Can one electron bind four equal nuclei as a rhombus? Bounding the critical charge with a few certificates

An electron moves around these fixed nuclei, whose positions in bohr are R times these (x, y, z):
  1: charge 1 at (0.87, 0, 0)
  2: charge 1 at (−0.87, 0, 0)
  3: charge 1 at (0, 0.5, 0)
  4: charge 1 at (0, −0.5, 0)
E(R) is the ground-state energy. In atomic units, without the constant repulsion between the nuclei, H = −∇²/2 + V, where V is the sum over the nuclei of −(charge)/(distance from the nucleus). Write Δ for ∇².

The nuclei repel with an energy C/R, where C, the sum of their inverse distances at R = 1, is just over 5.56. If every nucleus has charge Z ≤ 2 instead, and all distances are divided by Z, the total energy is Z²(E(R) + ZC/R). An atom and bare nuclei far apart have −Z²/2. So the shape is bound only if
  ZC < −R(E(R) + 1/2).
Variational calculations with many Gaussians find the right side largest near R = 2.8, where E ≈ −1.7353 makes it 3.459 (computed). So the condition can be met up to about Z = 0.622. The task is to prove, without a basis set, that the right side is at most K = 3.57 for every R up to 10.

A few values of R are enough. With lengths in units of R, R²H is the kinetic energy plus R times a fixed potential, so R²E(R) is a minimum of linear functions of R. It is therefore concave, and lies above its chords. It is 0 at R = 0. The claim is that it lies above the parabola −R²/2 − KR. If a proved bound E ≥ e puts it above by a margin
  m = R²(1/2 + e) + KR,
call √(2m) that point's radius. The chord between two points R₁ < R₂ stays above the parabola if R₂ − R₁ is at most the sum of their radii, since the tangent from each point touches the parabola one radius away. So it is enough to cover the range from 0 to 10 with intervals of these radii, the last of them centred at 10 or beyond.

The local energy of φ = exp(−S) is
  W = Hφ/φ = V + ΔS/2 − |∇S|²/2.
For any state ψ, integration by parts gives ⟨ψ|H − W|ψ⟩ = ∫|∇ψ − ψ∇φ/φ|²/2 ≥ 0, so E ≥ inf W (Barta's inequality). Here S must be finite inside the region. It may have cusps, but no kink across a surface, which would add a delta function to W. “Proved” means that W ≥ the bound was verified for all configurations by interval arithmetic on boxes, with 1/r as a coordinate far away, and with each pole bounded through its coefficient. Proved bounds on E, and their radii, are rounded down.

Terms that are alike share a coefficient, and are written as sums:
  Σ is over all the nuclei
  Σ_A is over nuclei 1 and 2
  Σ_B is over nuclei 3 and 4
  Σ_K is over the pairs (1, 3), (1, 4), (2, 3) and (2, 4), 1.0R apart
  Σ_L is over the pair (3, 4), 1.0R apart
  Σ_T is over the triples (1, 3, 4) and (2, 3, 4)
Inside a sum, a, b and d are the electron's distances from the first, second and third nucleus. So |∇a| = 1 and Δa = 2/a, and c = ∇a·∇b is the cosine of the angle between the directions to the two nuclei. Also r² = x² + y² + z².

Each new term in S comes from a scan of simple ones, with constants sized from the charges and the variational calculation at that R. Every candidate in turn is added, with all the coefficients roughly optimized, and one is picked by how much of the gap to the computed E it closes, with a penalty for its length. The other candidates shown are sampled afterwards, favouring those that gain, but leaving out any that beat it or nearly tie.

Round 1. Try R = 0.8. There E ≈ −3.94 (computed), which would allow a radius of 1.1. With only the terms Σ_A(a) and Σ_B(a), S loses too much of the margin. Try about 30 candidates for another term, including these:
  term | best bound | radius
  1/Σ(1/(3 + a)) | −4.12 | 1.0
  ln(0.7 Σ_A(exp(−a)) + Σ_B(exp(−a))) | −4.06 | 1.1
Keep ln(0.7 Σ_A(exp(−a)) + Σ_B(exp(−a))).
With S = 0.2 Σ_A(a) − 0.07 Σ_B(a) − 2.3 ln(0.7 Σ_A(exp(−a)) + Σ_B(exp(−a))), E ≥ −4.1 is proved.
So m = 0.8²(1/2 − 4.1) + 3.57×0.8 ≈ 0.552, and the radius is at least 1.05, which reaches from 0 to 1.85. The intervals now reach R = 1.85.

Round 2. Step beyond the intervals by about the last radius, and try R = 2.8. There E ≈ −1.735 (computed), which would allow a radius of 0.79. The terms so far give at best −1.808 (computed), which loses too much of the margin. Try about 120 candidates for another term, including these:
  term | best bound | radius
  y²/(0.5 + r²)² | −1.803 | none
  Σ_K((a − b)⁴) | −1.790 | none
  y²/(2 + r²)² | −1.783 | none
  Σ_K((a − b)²/(a + b)²) | −1.806 | none
Keep y²/(2 + r²)². That is still too low, so try about 130 candidates for another term, including these:
  term | best bound | radius
  1/Σ(a) | −1.780 | none
  Σ_B(a²/(5 + a)) | −1.778 | none
  ln(1.5 Σ_A(exp(−2a)) + Σ_B(exp(−2a))) | −1.775 | none
  Σ_L(ln(a + b)) | −1.779 | none
Keep ln(1.5 Σ_A(exp(−2a)) + Σ_B(exp(−2a))). That is still too low, so try about 130 candidates for another term, including these:
  term | best bound | radius
  Σ_K(ln(a + b)) | −1.767 | 0.35
  Σ_A(ln(5 + a)) | −1.770 | 0.28
  √(5 + r²) | −1.770 | 0.28
Keep Σ_K(ln(a + b)). That is still too low, so try about 100 candidates for another term, including these:
  term | best bound | radius
  x²y²/(5 + r²)³ | −1.762 | 0.45
  Σ_L((a − b)²) | −1.767 | 0.35
  Σ_K(ab/(a + b)) | −1.763 | 0.43
  Σ_K(a/(a + b)) | −1.767 | 0.35
Keep x²y²/(5 + r²)³. That is still too low, so try about 110 candidates for another term, including these:
  term | best bound | radius
  ln(2 Σ_A(exp(−0.5a)) + Σ_B(exp(−0.5a))) | −1.7610 | 0.47
  ln(Σ(1/(3 + a²))) | −1.7588 | 0.50
  Σ_K(ln(a² + b²)) | −1.7578 | 0.52
  Σ_T(ln(a² + b² + d²)) | −1.7602 | 0.48
Keep Σ_K(ln(a² + b²)). That is still too low, so try about 90 candidates for another term, including these:
  term | best bound | radius
  x²/√(2 + r²) | −1.7576 | 0.52
  x²/√(5 + r²) | −1.7575 | 0.52
  Σ_K((a − b)⁴) | −1.7537 | 0.58
Keep Σ_K((a − b)⁴).
With S = 0.17 Σ_A(a) + 0.164 Σ_B(a) − 1.12 ln(0.7 Σ_A(exp(−a)) + Σ_B(exp(−a))) + 0.1y²/(2 + r²)² + 0.04 ln(1.5 Σ_A(exp(−2a)) + Σ_B(exp(−2a))) − 0.18 Σ_K(ln(a + b)) + 3x²y²/(5 + r²)³ + 0.05 Σ_K(ln(a² + b²)) − 0.0005 Σ_K((a − b)⁴), E ≥ −1.756 is proved.
So m = 2.8²(1/2 − 1.756) + 3.57×2.8 ≈ 0.149, and the radius is at least 0.54, which reaches from 2.26 to 3.34. That leaves a hole between 1.85 and 2.26.

Round 3. Try R = 2, inside the hole. There E ≈ −2.207 (computed), which would allow a radius of 0.79.
With S = 0.2 Σ_A(a) + 0.144 Σ_B(a) − 1.34 ln(0.7 Σ_A(exp(−a)) + Σ_B(exp(−a))) + 0.1y²/(2 + r²)² + 0.03 ln(1.5 Σ_A(exp(−2a)) + Σ_B(exp(−2a))) − 0.12 Σ_K(ln(a + b)) + 2x²y²/(5 + r²)³ + 0.02 Σ_K(ln(a² + b²)) − 0.0005 Σ_K((a − b)⁴), E ≥ −2.224 is proved.
So m = 2²(1/2 − 2.224) + 3.57×2 ≈ 0.244, and the radius is at least 0.69, which reaches from 1.31 to 2.69. The intervals now reach R = 3.34.

Round 4. Step beyond the intervals by about the last radius, and try R = 4. There E ≈ −1.340 (computed), which would allow a radius of 1.3.
With S = 0.14 Σ_A(a) + 0.12 Σ_B(a) − ln(0.7 Σ_A(exp(−a)) + Σ_B(exp(−a))) + 0.07y²/(2 + r²)² + 0.06 ln(1.5 Σ_A(exp(−2a)) + Σ_B(exp(−2a))) − 0.3 Σ_K(ln(a + b)) + 8x²y²/(5 + r²)³ + 0.15 Σ_K(ln(a² + b²)) − 0.0004 Σ_K((a − b)⁴), E ≥ −1.37 is proved.
So m = 4²(1/2 − 1.37) + 3.57×4 ≈ 0.360, and the radius is at least 0.84, which reaches from 3.16 to 4.84. The intervals now reach R = 4.84.

Round 5. Step beyond the intervals by about the last radius, and try R = 5.6. There E ≈ −1.067 (computed), which would allow a radius of 2.1. The terms so far give at best −1.107 (computed), which loses too much of the margin. Try about 100 candidates for another term, including these:
  term | best bound | radius
  ln(2 + r²) | −1.102 | 1.5
  Σ_T(ln(a² + b² + d²)) | −1.103 | 1.5
  Σ_A(a²/(5 + a)) | −1.094 | 1.7
  Σ_L((a − b)⁴) | −1.096 | 1.6
Keep Σ_A(a²/(5 + a)).
With S = 0.29 Σ_A(a) + 0.245 Σ_B(a) − 0.852 ln(0.7 Σ_A(exp(−a)) + Σ_B(exp(−a))) + 0.2y²/(2 + r²)² + 0.04 ln(1.5 Σ_A(exp(−2a)) + Σ_B(exp(−2a))) − 0.55 Σ_K(ln(a + b)) + 5x²y²/(5 + r²)³ + 0.2 Σ_K(ln(a² + b²)) − 0.00015 Σ_K((a − b)⁴) − 0.35 Σ_A(a²/(5 + a)), E ≥ −1.098 is proved.
So m = 5.6²(1/2 − 1.098) + 3.57×5.6 ≈ 1.24, and the radius is at least 1.57, which reaches from 4.03 to 7.17. The intervals now reach R = 7.17.

Round 6. Step beyond the intervals by about the last radius, and try R = 8.5. There E ≈ −0.856 (computed), which would allow a radius of 3.0.
With S = 0.22 Σ_A(a) + 0.2 Σ_B(a) − 0.92 ln(0.7 Σ_A(exp(−a)) + Σ_B(exp(−a))) + 0.1y²/(2 + r²)² + 0.05 ln(1.5 Σ_A(exp(−2a)) + Σ_B(exp(−2a))) − 0.7 Σ_K(ln(a + b)) + 4x²y²/(5 + r²)³ + 0.2 Σ_K(ln(a² + b²)) − 0.000036 Σ_K((a − b)⁴) − 0.25 Σ_A(a²/(5 + a)), E ≥ −0.881 is proved.
So m = 8.5²(1/2 − 0.881) + 3.57×8.5 ≈ 2.82, and the radius is at least 2.37, which reaches from 6.13 to 10.87. The intervals now reach R = 10.87.

Round 7. The end of the range needs a certificate of its own, so try R = 10. There E ≈ −0.801 (computed), which would allow a radius of 3.3.
With S = 0.217 Σ_A(a) + 0.163 Σ_B(a) − 0.89 ln(0.7 Σ_A(exp(−a)) + Σ_B(exp(−a))) + 0.1y²/(2 + r²)² + 0.03 ln(1.5 Σ_A(exp(−2a)) + Σ_B(exp(−2a))) − 0.6 Σ_K(ln(a + b)) + 5x²y²/(5 + r²)³ + 0.09 Σ_K(ln(a² + b²)) − 0.000018 Σ_K((a − b)⁴) − 0.2 Σ_A(a²/(5 + a)), E ≥ −0.82 is proved.
So m = 10²(1/2 − 0.82) + 3.57×10 ≈ 3.70, and the radius is at least 2.72, which reaches from 7.28 to 12.72. The intervals now reach R = 12.72.

These 7 certificates prove E(R) ≥ −1/2 − 3.57/R for all R ≤ 10. So at none of those sizes can one electron bind this shape if 0.643 ≤ Z ≤ 2, where the lower end is just over K/C. In particular, H₄³⁺ is not bound in this shape at any of these sizes.